Moment hierarchy for the mixed-spin (1, 1/2) Heisenberg model on the diamond-decorated square lattice, J = (1, 0.6)

Spins 1 (A sites) and 1/2 (B sites) sit on the infinite square lattice with every bond replaced by a bonded pair of sites, each joined to both its ends. Its 2D cell has five sites (A, B1 to B4), and B1(0,−1) is B1 shifted by (0,−1) cells. Each cell's ten bonds form two symmetry classes:
class 1, J₁ = 1: A–B1, A–B1(0,−1), A–B2, A–B2(0,−1), A–B3, A–B3(1,0), A–B4, A–B4(1,0) (making a connected net)
class 2, J₂ = 0.6: B1–B2, B3–B4 (making dimers)
H = Σ J Sᵢ·Sⱼ counts each bond once, with ħ = 1. Bound the ground-state energy per site, e.

Bounds and proved ranges are rounded outwards (lower ends down, upper ends up). Gaps and percentages come from the printed numbers.

Let c₁, c₂ be the means of ⟨S·S⟩ over each class. Then e = 1.6 c₁ + 0.24 c₂. Squares give a first bound. Their four-spin terms cancel by S×S = iS, and an unbonded pair is given its extreme S·S.
Let S be A's spin, and L₁ the sum over B1, B1(0,−1), B2, B2(0,−1), B3, B3(1,0), B4, B4(1,0). For U = −4.7 S − L₁ + iS×L₁ and V = 4.7 + S·L₁,
  0 ≤ U†·U + V² = 66.27 + 25.2 S·L₁ + 3L₁².
On average S·L₁ = 8c₁ and L₁² ≤ 18 + 8c₂, so 201.6 c₁ + 24c₂ ≥ −120.27.
Let S be B1's spin, and L₁ the sum over A, A(0,1) and L₂ the spin of B2. For U = −1.5 S − 0.3 L₁ − 0.5 L₂ + iS×(0.6 L₁ + L₂) and V = 0.7 + S·(0.6 L₁ + L₂),
  0 ≤ U†·U + V² = 2.1775 + 2.82 S·L₁ + 3.9 S·L₂ + 0.36 L₁² + 1.2 L₁·L₂ + L₂².
On average S·L₁ = 2c₁, S·L₂ = c₂, L₁² ≤ 6, L₁·L₂ = 2c₁ and L₂² = 0.75, so 8.04 c₁ + 3.9 c₂ ≥ −5.0875.
Multiplying by 0.007265 and 0.01683 and adding gives e ≥ −0.95939 + R, with the remainder R = 0.00007 c₁ + 0.000003 c₂ (rounded away from zero). Since c₁ ≥ −1 and c₂ ≥ −3/4, R ≥ −0.00008. So e ≥ −0.9595.

Any state bounds e from above. These repeat a unit along the given cell vectors, perhaps with commuting or disjoint gates on top, so that interval arithmetic can evaluate them on the infinite lattice.
optimized unit | repeated by | e ≤
five unentangled spins | (1,0) (0,1) | −0.74 + 10⁻⁶
five spins with 10 commuting gates exp(−iθSᶻSᶻ), one a bond, in local axes | (1,0) (0,1) | −0.8839
two 10-site clusters | (2,0) (1,−2) | −0.8417
one 10-site cluster joined by two 4-site gates | (1,0) (0,2) | −0.8950

The matrix ⟨P†Q⟩ over any list of operators is positive semidefinite in every state. A ground state averaged over symmetries keeps its energy, so entries can be equated under translations and 16 point operations, and many vanish or coincide by spin symmetries and time reversal. Optimizing over the remaining entries, or moments, is a semidefinite program, whose dual certificate is verified in interval arithmetic. Lists are centred on A and B1, with 1 included, and reach is the sum of an operator's sites' distances from the centre, in bonds. For example, with A, B1, B2 as sites 0 to 2, the matrix's real part, summed over components, includes
P \ Q | S₀ | S₁ | S₂ | iS₀×S₁ | iS₀×S₂
S₀ | 2 | c₁ | c₁ | −c₁ | −c₁
S₁ | c₁ | 3/4 | c₂ | c₁ | 0
S₂ | c₁ | c₂ | 3/4 | 0 | c₁
iS₀×S₁ | −c₁ | c₁ | 0 | 1 − (1/2)c₁ | 2c₂ − Re⟨(S₀·S₁)(S₀·S₂)⟩
iS₀×S₂ | −c₁ | 0 | c₁ | 2c₂ − Re⟨(S₀·S₁)(S₀·S₂)⟩ | 1 − (1/2)c₁

rung | operators added (how many at each centre) | moments | e ≥ | relative gap to −0.8950 | uncertified c₁, c₂ | seconds
1 | Sᵢ to reach 1 (9+4) | 7 | −1.7796 | 99% | −1.22, 0.75 | <0.1
2 | Sᵢ to reach 5 (85+64) | 83 | −1.7796 | 99% | −1.22, 0.75 | 0.1
3 | Sᵢ·Sⱼ on bonds to reach 7 (80+71) | 209 | −1.2890 | 44% | −0.84, 0.25 | 0.2
4 | Sᵢ×Sⱼ on bonds to reach 6 (56+35) | 362 | −0.9676 | 8.1% | −0.64, 0.25 | 0.6
5 | rank-2 SᵢSⱼ on bonds to reach 6 (56+35) | 362 | −0.9676 | 8.1% | −0.64, 0.25 | 0.7
6 | products of spins two steps apart to reach 3 (84+75) | 783 | −0.9203 | 2.8% | −0.61, 0.25 | 1
7 | three-spin products to reach 3 (144+64) | 1367 | −0.9156 | 2.3% | −0.61, 0.25 | 4
8 | Sᵢ to reach 7 (153+126); Sᵢ·Sⱼ on bonds to reach 14 (264+235); Sᵢ×Sⱼ on bonds to reach 12 (180+191); rank-2 SᵢSⱼ on bonds to reach 12 (180+191); products of spins two steps apart to reach 4 (228+165) | 4379 | −0.9137 | 2.1% | −0.61, 0.25 | 74
Rank 2 is the symmetric traceless part of the tensor product, and pairs two steps apart get all three products. Three-spin products live on connected triples, as Sᵢ(Sⱼ·Sₖ) and Sᵢ·(Sⱼ×Sₖ). The levels of an eight-arm star require 8c₁ ≥ −5, but rungs 1, 2, 3, 4 and 5 have −9.76, −9.76, −6.72, −5.12 and −5.12. Rung 6 has −4.88.

Starting from rung 7's −0.9156, each group of operators is either dropped or extended by one shell, and the extensions' gains were used to choose rung 8:
operators | e ≥ if dropped | next reach (how many) | moments | e ≥ if extended
Sᵢ | −0.9218 | 6 (97+112) | 1631 | −0.9155
Sᵢ·Sⱼ on bonds | −0.9159 | 8 (80+87) | 1403 | −0.9156
Sᵢ×Sⱼ on bonds | −0.9700 | 7 (80+71) | 1579 | −0.9143
rank-2 SᵢSⱼ on bonds | −0.9156 | 7 (80+71) | 1579 | −0.9156
products of spins two steps apart | −0.9183 | 4 (228+165) | 2070 | −0.9148
three-spin products | −0.9203 | 4 (160+112) | 1587 | −0.9155
Dropping Sᵢ×Sⱼ on bonds costs most, 0.0544 or 264% of that rung's gap. Of the extensions that were run, that of Sᵢ×Sⱼ on bonds gains most, 0.0013 or 6.3% of that rung's gap. Adding Sᵢ·Sⱼ on bonds gained 0.4906 at first, but only 0.0003 of that is lost by dropping them now.

Rung 8 raises the −0.9595 worked out above to −0.9137, with a separate certificate that isn't printed. So −0.9137 ≤ e ≤ −0.8950, which is 0.1550 to 0.1737 below the unentangled state's −0.74. Diagonalizing 15 sites with periods (1,1) (1,−2) gives an uncertified −0.9232, which the lower bound rules out for the infinite lattice. Minimizing and maximizing a mean under rung 7 and e ≤ −0.8950 bounds it too.
symmetry-averaged mean | rung 8, uncertified | best trial state | proved range
c₁ | −0.609 | −0.596 | −0.610 to −0.589
c₂ | 0.250 | 0.247 | ≥ 0.203
S·S on A–A(1,0) (2 steps) | 0.776 | not run | 0.545 to 0.927
S·S on A–B1(1,0) (3 steps) | −0.395 | not run | −0.490 to −0.249
S·S on A–B1(0,1) (3 steps) | −0.394 | not run | −0.511 to −0.219
S·S on A–A(1,1) (4 steps) | 0.693 | not run | 0.235 to 0.992
S·S on A–A(2,0) (4 steps) | 0.683 | not run | not run

At other values of J₂, rung 7 and a state with commuting gates, its repeating unit and angles chosen afresh for each row, give these bounds, beside the rung's uncertified means:
J₂ | e ≥ | e ≤ | relative gap | c₁ | c₂ | S·S on A–A(1,0)
0 | −0.9756 | −0.9439 | 3.4% | −0.61 | 0.25 | 0.79
0.2 | −0.9556 | −0.9239 | 3.4% | −0.61 | 0.25 | 0.79
0.4 | −0.9356 | −0.9039 | 3.5% | −0.61 | 0.25 | 0.79
0.8 | −0.8956 | −0.8639 | 3.7% | −0.61 | 0.25 | 0.79
1 | −0.8756 | −0.8439 | 3.8% | −0.61 | 0.25 | 0.79
1.4 | −0.8356 | −0.8039 | 3.9% | −0.61 | 0.25 | 0.79